Ground-state phase diagram of the Ising model on the Cairo pentagonal lattice

The infinite Cairo pentagonal lattice has sites (0,0), (4,4) of type A and (1,−3), (−3,−1), (3,1), (−1,3) of type B, repeated with periods (8,0) and (0,8), with metric R² = x² + y². Each site has a spin σ = ±1, and H = Σ J σᵢσⱼ, counting each pair once, with couplings labelled by symmetry class.

class | R² | example | pairs per site
1 | 8 | (5,−1) to (3,1), B–B | 1/3
2 | 10 | (0,0) to (3,1), A–B | 4/3
5 | 32 | (0,0) to (4,4), A–A | 2/3
7 | 52 | (1,−3) to (−5,1), B–B | 4/3

Bound the ground-state energy per site, E₀, for all real J₁, J₂, J₅ and J₇.

With spatial averages C = ⟨σᵢσⱼ⟩, the energy per site is E = (1/3)J₁C₁ + (4/3)J₂C₂ + (2/3)J₅C₅ + (4/3)J₇C₇. An inequality that holds in every state of a small cluster can be averaged over all the cluster's symmetry images. That makes it a linear constraint on these moments in any configuration, periodic or not. Below, a, b, c, … are the values on a cluster's sites, in order, and brackets give the classes of their pairs.

On the triangle a (0,0), b (3,1), c (4,4) [ab, bc in class 2; ac in 5], ⟨(a−b+c)²⟩ = 3 − 4C₂ + 2C₅ ≥ 1, as the sum is odd, so L₁ = 1 − 2C₂ + C₅ ≥ 0.
On the sites of L₁, (a+b+c)² ≥ 1 gives L₂ = 1 + 2C₂ + C₅ ≥ 0.
On the triangle a (5,−1), b (−1,3), c (1,5) [bc in 1; ab, ac in 7], (b+c−a)² ≥ 1 gives L₃ = 1 + C₁ − 2C₇ ≥ 0.
On the sites of L₃, (a+b+c)² ≥ 1 gives L₄ = 1 + C₁ + 2C₇ ≥ 0.
On a (0,0), b (3,1), c (5,−1), d (−1,3) [bc in 1; ab, da in 2; cd in 7], one of a = b, b = c, c ≠ d, d = a must fail. Their failure rates obey 2(1 − C₂)/2 + (1 − C₁)/2 + (1 + C₇)/2 ≥ 1, or L₅ = 2 − C₁ − 2C₂ + C₇ ≥ 0.
On the sites of L₅, one of a ≠ b, b = c, c ≠ d, d ≠ a must fail. Their failure rates obey 2(1 + C₂)/2 + (1 − C₁)/2 + (1 + C₇)/2 ≥ 1, or L₆ = 2 − C₁ + 2C₂ + C₇ ≥ 0.
On a (0,0), b (−3,−1), c (1,5), d (4,4) [ab, cd in 2; da in 5; bc in 7], one of a = b, b ≠ c, c = d, d = a must fail. Their failure rates obey 2(1 − C₂)/2 + (1 + C₇)/2 + (1 − C₅)/2 ≥ 1, or L₇ = 2 − 2C₂ − C₅ + C₇ ≥ 0.
On a (0,0), b (4,4), c (1,5), d (−3,−1) [bc, da in 2; ab in 5; cd in 7], one of a = b, b ≠ c, c ≠ d, d ≠ a must fail. Their failure rates obey (1 − C₅)/2 + 2(1 + C₂)/2 + (1 + C₇)/2 ≥ 1, or L₈ = 2 + 2C₂ − C₅ + C₇ ≥ 0.
On a (0,0), b (−1,3), c (1,5), d (4,4) [bc in 1; ab, cd in 2; da in 5], one of a = b, b ≠ c, c = d, d = a must fail. Their failure rates obey 2(1 − C₂)/2 + (1 + C₁)/2 + (1 − C₅)/2 ≥ 1, or L₉ = 2 + C₁ − 2C₂ − C₅ ≥ 0.
On a (4,4), b (0,0), c (−1,3), d (1,5) [cd in 1; bc, da in 2; ab in 5], one of a = b, b ≠ c, c ≠ d, d ≠ a must fail. Their failure rates obey (1 − C₅)/2 + 2(1 + C₂)/2 + (1 + C₁)/2 ≥ 1, or L₁₀ = 2 + C₁ + 2C₂ − C₅ ≥ 0.
On a (−3,−1), b (5,−1), c (0,0), d (−5,1), e (3,1), f (−1,3), g (1,5), add these lines, whose means follow the arrows:
  −(ac + ce) − 2cf → −4C₂
  ag + bf + bg + dg → 4C₇
  af + ef − (df + eg) → 0, in a further class 3, with R² = 20
  cd − bc → 0, in a further class 4, with R² = 26
  ab − de → 0, in a further class 9, with R² = 64
Over 2⁷ states the least sum is −4, so L₁₁ = 1 − C₂ + C₇ ≥ 0.
On the sites of L₁₁, add:
  2cf + ac + ce → 4C₂
  ag + bf + bg + dg → 4C₇
  af + ef − (df + eg) → 0, in class 3
  bc − cd → 0, in class 4
  ab − de → 0, in class 9
Over 2⁷ states the least sum is −4, so L₁₂ = 1 + C₂ + C₇ ≥ 0.

These, with the obvious 1 − C₁ ≥ 0 and 1 − C₅ ≥ 0, enclose a polytope with 15 vertices. As E is linear, its least value at a vertex bounds E₀ from below.

vertex | k with Lₖ = 0 | C₁ | C₂ | C₅ | C₇ | E
I | 1, 3, 5, 7, 9 | 1 | 1 | 1 | 1 | (J₁ + 4J₂ + 2J₅ + 4J₇)/3
II | 4, 5, 6, 7, 8, 11, 12 | 1 | 0 | 1 | −1 | (J₁ + 2J₅ − 4J₇)/3
III | 1, 2, 3 | 1 | 0 | −1 | 1 | (J₁ − 2J₅ + 4J₇)/3
IV | 1, 2, 4, 5, 6, 11, 12 | 1 | 0 | −1 | −1 | (J₁ − 2J₅ − 4J₇)/3
V | 2, 3, 6, 8, 10 | 1 | −1 | 1 | 1 | (J₁ − 4J₂ + 2J₅ + 4J₇)/3
VI | 3, 4, 9, 10 | −1 | 0 | 1 | 0 | (2J₅ − J₁)/3
VII | 1, 2, 3, 4 | −1 | 0 | −1 | 0 | (−J₁ − 2J₅)/3
VIII | 1, 3, 4, 9 | −1 | 1/2 | 0 | 0 | (2J₂ − J₁)/3
IX | 2, 3, 4, 10 | −1 | −1/2 | 0 | 0 | (−J₁ − 2J₂)/3
X | 1, 5, 7, 11 | 1/3 | 2/3 | 1/3 | −1/3 | (J₁ + 8J₂ + 2J₅ − 4J₇)/9
XI | 2, 6, 8, 12 | 1/3 | −2/3 | 1/3 | −1/3 | (J₁ − 8J₂ + 2J₅ − 4J₇)/9
XII | 1, 4, 7, 9, 11 | −1/3 | 2/3 | 1/3 | −1/3 | (8J₂ + 2J₅ − J₁ − 4J₇)/9
XIII | 4, 7, 9 | −1/3 | 1/3 | 1 | −1/3 | (4J₂ + 6J₅ − J₁ − 4J₇)/9
XIV | 4, 8, 10 | −1/3 | −1/3 | 1 | −1/3 | (6J₅ − J₁ − 4J₂ − 4J₇)/9
XV | 2, 4, 8, 10, 12 | −1/3 | −2/3 | 1/3 | −1/3 | (2J₅ − J₁ − 8J₂ − 4J₇)/9

Periodic structures realize these:
I: σ = +1 everywhere.
II: σ = −1 only where x + y ≡ 2 mod 4 (6-site cell).
III: σ = +1 only where x ≡ 4 mod 8 (6-site cell).
IV: σ = −1 only where x ≡ 1, 4, 7 mod 8 (6-site cell).
V: σ = −1 on type A and σ = +1 on type B.
VI: σ = −1 only where y ≡ 3 mod 4 (6-site cell).
VII: σ = −1 only where x ≡ 1, 4, 5 mod 8 (6-site cell).
VIII: σ = −1 only at (1,−3), (−3,−1), (0,0), (3,1), (−1,3), with periods (8,8), (8,−8) (12-site cell).
IX: σ = −1 only at (1,−3), (5,−1), (−5,1), (−1,3), (4,4), with periods (8,8), (8,−8) (12-site cell).
X: σ = +1 only where x − y ≡ 0, 2, 4, 20, 22 mod 24 (18-site cell).
XI: σ = −1 only where x − y ≡ 0, 6, 10, 12, 14, 18 mod 24 (18-site cell).
XII: σ = −1 only where y ≡ 0, 1, 3, 4, 7, 17, 20, 21, 23 mod 24 (18-site cell).
XIII: σ = +1 only where y ≡ 1, 3 mod 12 (18-site cell).
XIV: σ = −1 only where y ≡ 1, 3, 5, 7 mod 12 (18-site cell).
XV: σ = −1 only where y ≡ 0, 1, 5, 7, 9, 11, 15, 16, 20 mod 24 (18-site cell).

As all 15 are realized, the bound is always exact. A realized vertex is a ground state wherever no adjacent vertex (in brackets) is lower, for example:
XIII: J₁ + 2J₂ + 4J₇ ≥ 0 (I), J₁ ≥ J₂ + 2J₇ (II), 2J₇ ≥ J₁ + 2J₂ (VI), J₂ ≥ J₅ (XII).
XIV: J₁ + J₂ ≥ 2J₇ (II), J₁ + 4J₇ ≥ 2J₂ (V), 2J₂ + 2J₇ ≥ J₁ (VI), J₂ + J₅ ≤ 0 (XV).
XV: J₁ + 2J₂ + J₅ ≥ 2J₇ (II), J₁ + 2J₂ ≥ 2J₅ + 2J₇ (IV), J₁ + J₅ + 4J₇ ≥ J₂ (V), J₂ + 2J₇ ≥ J₁ + J₅ (IX), J₁ ≥ 0 (XI), J₂ + J₅ ≥ 0 (XIV).

The last table starts from the box in which each moment has its own range, and admits the Lₖ by cluster size. It counts the region's vertices and those that a structure realizes. The searches whose results were kept took 0.7 s.

inequalities | vertices | realized | relative volume
none | 16 | 2 | 5.08
up to 3 sites | 9 | 5 | 1.27
up to 4 sites | 15 | 13 | 1.005
up to 7 sites | 15 | 15 | 1.000